Rydberg blockade on an 18-site patch of the triangular lattice, at detuning Δ = 3

18 atoms sit on a triangular grid of spacing 1 (dots are empty):
   1   .   .   2
 3   4   5   6   7
   8   9  10  11
 .  12  13  14   .
  15  16  17  18
A radius of 1.9 blockades 61 pairs. No such pair may be doubly excited. In units of half the Rabi frequency, H = −Σ σˣᵢ − Δk on the allowed configurations, where k counts excited atoms and Δ = 3. Bound the lowest energy E₀.

Bounds, including those on Hψ/ψ, ⟨k⟩ and the cliques' levels, are rounded outwards (lower ones down, upper ones up). Widths come from the printed bounds.

Keeping the blockade only inside the cliques {1,3,8}, {2,6,7,11}, {4,5,9,10}, {12,13,15,16}, {14,17,18} enlarges the space, which can only lower the energy. Each clique is then a superatom whose drive grows as √size, with lowest level −(3 + √(9 + 4×4))/2 = −4 and −(3 + √(9 + 4×3))/2 > −3.792, so E₀ ≥ −3×4 − 2×3.792 = −19.584.

Off-diagonal elements are ≤ 0, so E₀ ≥ min Hψ/ψ for any ψ > 0 (Barta). The N(k) configurations with k excitations leave at most F(k) atoms free to be excited. Take ψ = 1.09ᵏ. Then Hψ/ψ (last column) is lowest for an excited set that leaves the most free:
k | N | such a set | its free atoms | F | −k/1.09 − 3k − 1.09F ≥
0 | 1 | {} | {1…18} | 18 | −19.62
1 | 18 | {1} | {2,6,7,9…18} | 13 | −18.09
2 | 92 | {1,2} | {9,10,12…18} | 9 | −17.65
3 | 166 | {3,5,7} | {12,14…18} | 6 | −18.3
4 | 97 | {1,9,15,17} | {2,7,11} | 3 | −18.94
5 | 16 | {1,2,9,15,17} | {} | 0 | −19.59
So this ψ gives E₀ ≥ −19.62. From above, ψ = 3.1ᵏ weights the rows by N×9.61ᵏ, mostly k = 3 (6.4%), k = 4 (36.1%) and k = 5 (57.1%). The unrounded weights give ⟨k⟩ ≥ 4.4996, so E₀ ≤ −(3 + 2/3.1)⟨k⟩ ≤ −16.40.

Now let ψ be any function of k. Barta gives E₀ ≥ −18.97 if every ratio r(k) = ψ(k+1)/ψ(k) has F(k)r(k) ≤ 18.97 − 3k − k/r(k−1). Rounding each down:
  r(0) = 18.97/18 → 1.053
  r(1) = (18.97 − 3 − 1/1.053)/13 → 1.155
  r(2) = (18.97 − 6 − 2/1.155)/9 → 1.248
  r(3) = (18.97 − 9 − 3/1.248)/6 → 1.261
  r(4) = (18.97 − 12 − 4/1.261)/3 → 1.265
and finally 18.97 − 15 − 5/1.265 ≈ 0.017 ≥ 0. This is a tridiagonal eigenproblem with squared off-diagonals (k+1)F(k) = 18, 26, 27, 24, 15. Rayleigh's upper bound replaces F(k) by its mean (k+1)N(k+1)/N(k), giving 18, 2²×92/18 ≈ 20.4, 3²×166/92 ≈ 16.2, 4²×97/166 ≈ 9.35, 5²×16/97 ≈ 4.12.

Or each excited atom brings its own factor:
atoms | neighbours | factor | true occupation ≈
1, 2 | 1: {3,4,5,8} | 1.21 | 0.33
3, 7 | 3: {1,4,8,9} | 1.21 | 0.53
15, 18 | 15: {8,12,13,16} | 1.22 | 0.59
16, 17 | 16: {9,12,13,14,15,17} | 1.22 | 0.17
4, 6 | 4: {1,3,5,8,9,10,12} | 0.36 | 0.001
8, 11 | 8: {1,3,4,5,9,12,13,15} | 1.21 | 0.02
12, 14 | 12: {4,8,9,10,13,15,16,17} | 1.21 | 0.11
5 | 5: {1,2,4,6,8,9,10,11,13} | 1.21 | 0.45
9, 10 | 9: {3,4,5,6,8,10,12,13,14,16} | 1.21 | 0.22
13 | 13: {5,8…12,14…18} | 0.22 | 0.0001
Of the 390 configurations, none is worse than the first of these three:
  {4,6,15,17} excited, none free: −12 − 2/0.36 − 2/1.22 ≥ −19.195
  {4,6,15,18} excited, none free: −12 − 2/0.36 − 2/1.22 ≥ −19.195
  {3,5,7,12,14} excited, none free: −15 − 5/1.21 ≥ −19.133
So E₀ ≥ −19.195, against −19.62 with one factor.

Barta's and Rayleigh's bounds, each optimized separately, with parameters counted after symmetry and widths relative to the 2.278 that driving provably gains below −15:
  ψ(k), from the two tridiagonal eigenvalues (5 parameters): [−18.9619, −16.4688], 109%
  a factor per excited atom (10 parameters): [−19.1254, −17.2083], 84%
  × a function of k (14 parameters): [−18.6163, −17.2094], 62%
  × a factor per free atom (24 parameters, 0.1 s): [−17.6193, −17.2464], 16%
  × pair factors at distance 2 in the blockade graph (60 parameters, 0.1 s): [−17.4158, −17.2594], 6.9%
  eigenvector (all 390 configurations): [−17.2781, −17.2780]

Eigenvectors also give E₀ ≥ −16.1948 at Δ = 2.75 and −18.3823 at 3.25. By concavity in Δ, the ground state's ⟨k⟩ lies between 4(17.278 − 16.1948) = 4.3328 and 4(18.3823 − 17.278) = 4.4172. So a measurement finds one of the 16 maximum independent sets with probability ≥ ⟨k⟩ − 4 ≥ 0.3328 (numerically 0.52).